Zero-point energy of singlet FPbCl with the exact kinetic energy

In singlet FPbCl, let ρ₁ and ρ₂ be the vectors from the central Pb to F and Cl, in units of 2.059 and 2.482 Å, and θ the angle between them. Put uᵢ = 1/|ρᵢ|, zᵢ = 1 − uᵢ and d = cos θ + 0.148. With the commonest isotopes and the centre of mass removed, in cm⁻¹,

H = −0.2093∇₁² − 0.07825∇₂² − (0.1383∇₁ + 0.1147∇₂)² + V₁ + V₂ + (0.2093u₁² + 0.07825u₂²)(45800d² + 21000d³) + W,
V₁ = 294000z₁² − 395000z₁³ + 20000000z₁⁶,
V₂ = 257000z₂² − 360000z₂³ + 20000000z₂⁶,
W = 32000z₁z₂ + 8900z₁u₁d + 10000z₂u₂d.

The potential was fitted to B3LYP/def2-TZVPP gradients near equilibrium, except for the sixth powers, which were added to keep each Vᵢ above most of its quadratic term. The rounded numbers define H. Bound the lowest of its levels E₀ ≤ E₁ ≤ … with zero angular momentum. All claims are about this model, not about experiment.

Bounds, including any figure marked "at least", are rounded outwards (lower ones down, upper ones up), and the coefficients of inequalities in the safe direction. Gaps and percentages come from the printed bounds.

Three steps lead to a solvable operator below H. The term with the sum of gradients is the central Pb atom's kinetic energy, which is nonnegative and is dropped. By Sturm's theorem V₁ ≥ 243000z₁² and V₂ ≥ 212000z₂². And completing squares, 32000z₁z₂ ≥ −12900z₁² − 19900z₂², 8900z₁u₁d ≥ −6760z₁² − 14000·0.2093u₁²d² and 10000z₂u₂d ≥ −22900z₂² − 14000·0.07825u₂²d².

At zero angular momentum ψ depends only on the lengths ρᵢ and on c = cos θ, and on ρ₁ρ₂ψ each −∇ᵢ² acts as −∂²/∂ρᵢ² + uᵢ²L², with L² = −∂_c(1 − c²)∂_c. What is left therefore separates, since both bonds see the same angular operator L² + 31800d² + 21000d³. Its lowest levels λ are at least 175.27, 525 and 871.69, as found in Legendre polynomials with the potential among high degrees replaced by its minimum.

Each bond is then a Kratzer problem k(−∂²/∂ρ² + λu²) + Dz², with levels D(1 − g/n²) for g = D/k and n = v + ½ + √(g + λ + ¼), v = 0, 1, …. For Pb–F, k = 0.2093 and D = 243000 − 12900 − 6760 = 223340, so g ≈ 1067080 and the lowest has n − √g ≈ 0.584953 and an energy of at least 252.72. For Pb–Cl, k = 0.07825 and D = 212000 − 19900 − 22900 = 169200, so g ≈ 2162300 and the lowest has n − √g ≈ 0.559680 and an energy of at least 128.72. Adding the two bonds' energies at the same λ, for quanta (v₁, v₂, angular), gives E₀ ≥ 381.44 from (0, 0, 0), E₁ ≥ 481.82 from (0, 0, 1), E₂ ≥ 581.26 from (0, 0, 2) and E₃ ≥ 611.07 from (0, 1, 0) (200 ms).

That bound on E₀ is 94.1 under the best upper bound below, or 20% of E₀. In the best trial state below (uncertified), the central atom's kinetic energy accounts for 25.3 of it, the lowered stretching curves for 35.1 and the cross terms for 31.0; the other 2.7 is gained by relaxing the state.

Temple's inequality needs a bound on E₁ above E₀ ≈ 475.6, and 481.82 leaves a margin of only 6.2. Call the separable operator H₀. The levels of H₀ + t(H − H₀) rise with t, so a lower bound at one t holds at all larger t, and for H. If at some t a level's Ritz value is under the known bound on the next, Lehmann's method bounds that level and all lower ones from below. Starting from the separable state (0, 0, 2), with 520 functions (31 s):

t | known | Ritz value of the level beneath, at this t | new bounds
0.78 | E₂ ≥ 581.26 | 576.0 | E₁ ≥ 576

Now take ρ₁^1135.2 exp(−1134ρ₁) ρ₂^1678.2 exp(−1677ρ₂) (1 − cos θ)^114(1 + cos θ)^85 times a polynomial in ρ₁, ρ₂ and cos θ. All integrals are rational multiples of its norm (4.5 s). The Ritz energy ε is an upper bound, and with E₁ ≥ 576 and the variance σ², Temple's lower bound is ε − σ²/(576 − ε), provided that the denominator is positive.

degree | functions | ε | σ² | Temple's bound | gap/E₀
0 | 1 | 476.5 | 394.2 | 472.4 | 0.86%
2 | 10 | 475.7 | 117.5 | 474.5 | 0.25%
4 | 35 | 475.5806 | 0.5835 | 475.5747 | 0.0012%
6 | 84 | 475.58012 | 0.01243 | 475.57998 | 2.9×10⁻⁵%
8 | 165 | 475.580101 | 0.0003676 | 475.580096 | 1.1×10⁻⁶%

So 475.580096 ≤ E₀ ≤ 475.580101 for singlet FPbCl. The harmonic frequencies of this H are 519.14, 307.53 and 126.93, and half their sum, 476.8, is too high by at least 1.2. The best state has ⟨z₁⟩ = 0.00191, ⟨z₂⟩ = 0.00123 and ⟨d⟩ = −0.0028, uncertified.

Gaps and ratios use the printed bounds unless stated. Intermediate decimals and uncertified values are each rounded from full precision. The final lower bound is the row of degree 8.